30 free fermions in a floor plan of nine rectangles

· · A B ·
C D E F G
H · · I ·

The lettered columns are 3, 2, 2, 1 and 2 wide, and the rows, from the top, 1, 2 and 2 high. Spinless fermions fill the lowest 30 levels λₙ of the continuum −∇² in their union, which has hard walls. Bound each level and the total energy. Do these levels obey Pólya's conjecture?

Bounds are rounded outwards (lower ones down, upper ones up), and the levels' ratios to Pólya's bound are rounded down. Gaps and percentages come from the printed bounds.

With area 31, the Li–Yau bound on the sum is 2π×30²/31 ≥ 182.4. Cutting the region into rectangles, and freeing each side that isn't entirely wall, lowers every level. A rectangle's levels are π² times the sum of (half-waves/length)² along x and y:

piece | size | hard on | levels/π²
AE | 2×3 | bottom, top | 0 + (1/3)² = 1/9; (1/2)² + (1/3)² = 13/36; 0 + (2/3)² = 4/9; (1/2)² + (2/3)² = 25/36; 0 + 1 = 1; 1 + (1/3)² = 10/9; (1/2)² + 1 = 5/4; too high: 1 + (2/3)² = 13/9
BF | 1×3 | top | 0 + (1/6)² = 1/36; 0 + (1/2)² = 1/4; 0 + (5/6)² = 25/36; 1 + (1/6)² = 37/36; 1 + (1/2)² = 5/4; too high: 0 + (7/6)² = 49/36
CH | 3×4 | left, bottom, top | (1/6)² + (1/4)² = 13/144; (1/6)² + (1/2)² = 5/18; (1/2)² + (1/4)² = 5/16; (1/2)² + (1/2)² = 1/2; (1/6)² + (3/4)² = 85/144; (5/6)² + (1/4)² = 109/144; (1/2)² + (3/4)² = 13/16; (5/6)² + (1/2)² = 17/18; (1/6)² + 1 = 37/36; (1/2)² + 1 = 5/4; too high: (5/6)² + (3/4)² = 181/144
D | 2×2 | bottom, top | 0 + (1/2)² = 1/4; (1/2)² + (1/2)² = 1/2; 0 + 1 = 1; (1/2)² + 1 = 5/4; 1 + (1/2)² = 5/4; too high: 1 + 1 = 2
G | 2×2 | right, bottom, top | (1/4)² + (1/2)² = 5/16; (3/4)² + (1/2)² = 13/16; (1/4)² + 1 = 17/16; too high: (3/4)² + 1 = 25/16
I | 1×2 | left, right, bottom | 1 + (1/4)² = 17/16; too high: 1 + (3/4)² = 25/16

Hard partitions raise every level:

piece | size | levels/π²
AB | 3×1 | (1/3)² + 1 = 10/9; (2/3)² + 1 = 13/9; too high: 1 + 1 = 2
CH | 3×4 | (1/3)² + (1/4)² = 25/144; (1/3)² + (1/2)² = 13/36; (2/3)² + (1/4)² = 73/144; (1/3)² + (3/4)² = 97/144; (2/3)² + (1/2)² = 25/36; (2/3)² + (3/4)² = 145/144; 1 + (1/4)² = 17/16; (1/3)² + 1 = 10/9; 1 + (1/2)² = 5/4; (2/3)² + 1 = 13/9; 1 + (3/4)² = 25/16; (1/3)² + (5/4)² = 241/144; (4/3)² + (1/4)² = 265/144; too high: 1 + 1 = 2
DEFG | 7×2 | (1/7)² + (1/2)² = 53/196; (2/7)² + (1/2)² = 65/196; (3/7)² + (1/2)² = 85/196; (4/7)² + (1/2)² = 113/196; (5/7)² + (1/2)² = 149/196; (6/7)² + (1/2)² = 193/196; (1/7)² + 1 = 50/49; (2/7)² + 1 = 53/49; (3/7)² + 1 = 58/49; 1 + (1/2)² = 5/4; (4/7)² + 1 = 65/49; (5/7)² + 1 = 74/49; (8/7)² + (1/2)² = 305/196; (6/7)² + 1 = 85/49; too high: (9/7)² + (1/2)² = 373/196
I | 1×2 | 1 + (1/2)² = 5/4; too high: 1 + 1 = 2

Crouzeix–Raviart levels μₙ on triangles of diameter at most h give 1/λₙ ≤ 1/μₙ + (0.1893h)² (Liu). This proves λ₃₃ ≥ 17.5, which lets the Lehmann–Goerisch method turn 32 piecewise polynomial Ritz functions into lower bounds. Level by level, there are four lower bounds and two upper ones:

n | ≥ cut | ≥ enclosing 10×5 box | ≥ Liu | ≥ Lehmann | ≤ Ritz | ≤ partitioned
1 | 0.27 | 0.49 | 1.55 | 1.55717 | 1.55718 | 1.72
2 | 0.89 | 0.78 | 1.67 | 1.68915 | 1.68916 | 2.67
3 | 1.09 | 1.28 | 2.74 | 2.76183 | 2.76185 | 3.28
4 | 2.46 | 1.67 | 3.14 | 3.16418 | 3.16420 | 3.57
5 | 2.46 | 1.97 | 3.66 | 3.67539 | 3.67540 | 4.29
6 | 2.74 | 1.97 | 4.23 | 4.25741 | 4.25742 | 5.01
7 | 3.08 | 2.46 | 4.99 | 5.02619 | 5.02620 | 5.70
8 | 3.08 | 2.86 | 5.13 | 5.17171 | 5.17173 | 6.65
9 | 3.56 | 3.15 | 5.97 | 6.01765 | 6.01766 | 6.86
10 | 4.38 | 3.65 | 6.55 | 6.60207 | 6.60208 | 7.51
11 | 4.93 | 3.94 | 7.00 | 7.06786 | 7.06788 | 9.72
12 | 4.93 | 3.94 | 7.13 | 7.21695 | 7.21699 | 9.94
13 | 5.82 | 4.04 | 8.33 | 8.42813 | 8.42816 | 10.08
14 | 6.85 | 4.44 | 9.21 | 9.33055 | 9.33061 | 10.49
15 | 6.85 | 5.13 | 9.26 | 9.38216 | 9.38221 | 10.68
16 | 7.47 | 5.13 | 9.82 | 9.94127 | 9.94132 | 10.97
17 | 8.01 | 5.23 | 10.40 | 10.52215 | 10.52220 | 10.97
18 | 8.01 | 6.02 | 10.75 | 10.87331 | 10.87337 | 11.69
19 | 9.32 | 6.41 | 10.94 | 11.06542 | 11.06549 | 12.34
20 | 9.86 | 6.41 | 11.25 | 11.38731 | 11.38738 | 12.34
21 | 9.86 | 6.71 | 11.39 | 11.53297 | 11.53303 | 12.34
22 | 10.14 | 6.71 | 11.73 | 11.87705 | 11.87713 | 13.10
23 | 10.14 | 7.10 | 12.31 | 12.47155 | 12.47165 | 14.26
24 | 10.48 | 7.20 | 12.72 | 12.90077 | 12.90091 | 14.26
25 | 10.48 | 7.89 | 13.44 | 13.63560 | 13.63574 | 14.91
26 | 10.96 | 7.89 | 13.72 | 13.92998 | 13.93019 | 15.36
27 | 12.33 | 8.38 | 14.49 | 14.70316 | 14.70340 | 15.43
28 | 12.33 | 8.38 | 15.17 | 15.41388 | 15.41479 | 16.52
29 | 12.33 | 8.78 | 15.63 | 15.91934 | 15.92053 | 17.13
30 | 12.33 | 9.57 | 15.88 | 16.16932 | 16.17075 | 18.17

Below, bracketing sums the cut and partitioned columns, and the finer Liu row and the last row sum theirs. The other rows are separate runs. Rows with a polynomial degree use Lehmann–Goerisch and Ritz, on meshes that are plain or graded towards the re-entrant corners. Liu's totals are compared with the last upper bound.

method | size | total ≥ | total ≤ | gap/upper | time
bracketing | 6 and 4 pieces | 207 | 308 | 33% | –
Liu, h = 0.56 | 672 edges | 230.6 | – | 16% | 0.1 s
Liu, h = 0.14 | 11184 edges | 270.2 | – | 1.3% | 2.8 s
degree 2 | 201 functions | no bound, as Ritz value 32 is 18.54 | 288.0 | – | 20 ms
degree 3 | 478 functions | 267.1 | 274.9 | 2.8% | 0.1 s
degree 3, graded | 1024 functions | 270.5 | 274.3 | 1.4% | 0.2 s
degree 5, graded | 4486 functions | 273.6914 | 273.6967 | 0.0019% | 0.9 s

Pólya's λₙ ≥ 4πn/31 holds for all 30: in order, the levels are at least 3.84, 2.08, 2.27, 1.95, 1.81, 1.75, 1.77, 1.59, 1.64, 1.62, 1.58, 1.48, 1.59, 1.64, 1.54, 1.53, 1.52, 1.49, 1.43, 1.40, 1.35, 1.33, 1.33, 1.32, 1.34, 1.32, 1.34, 1.35, 1.35, 1.32 times as high. Summed, it would give 188.4, or 69% of the last upper bound.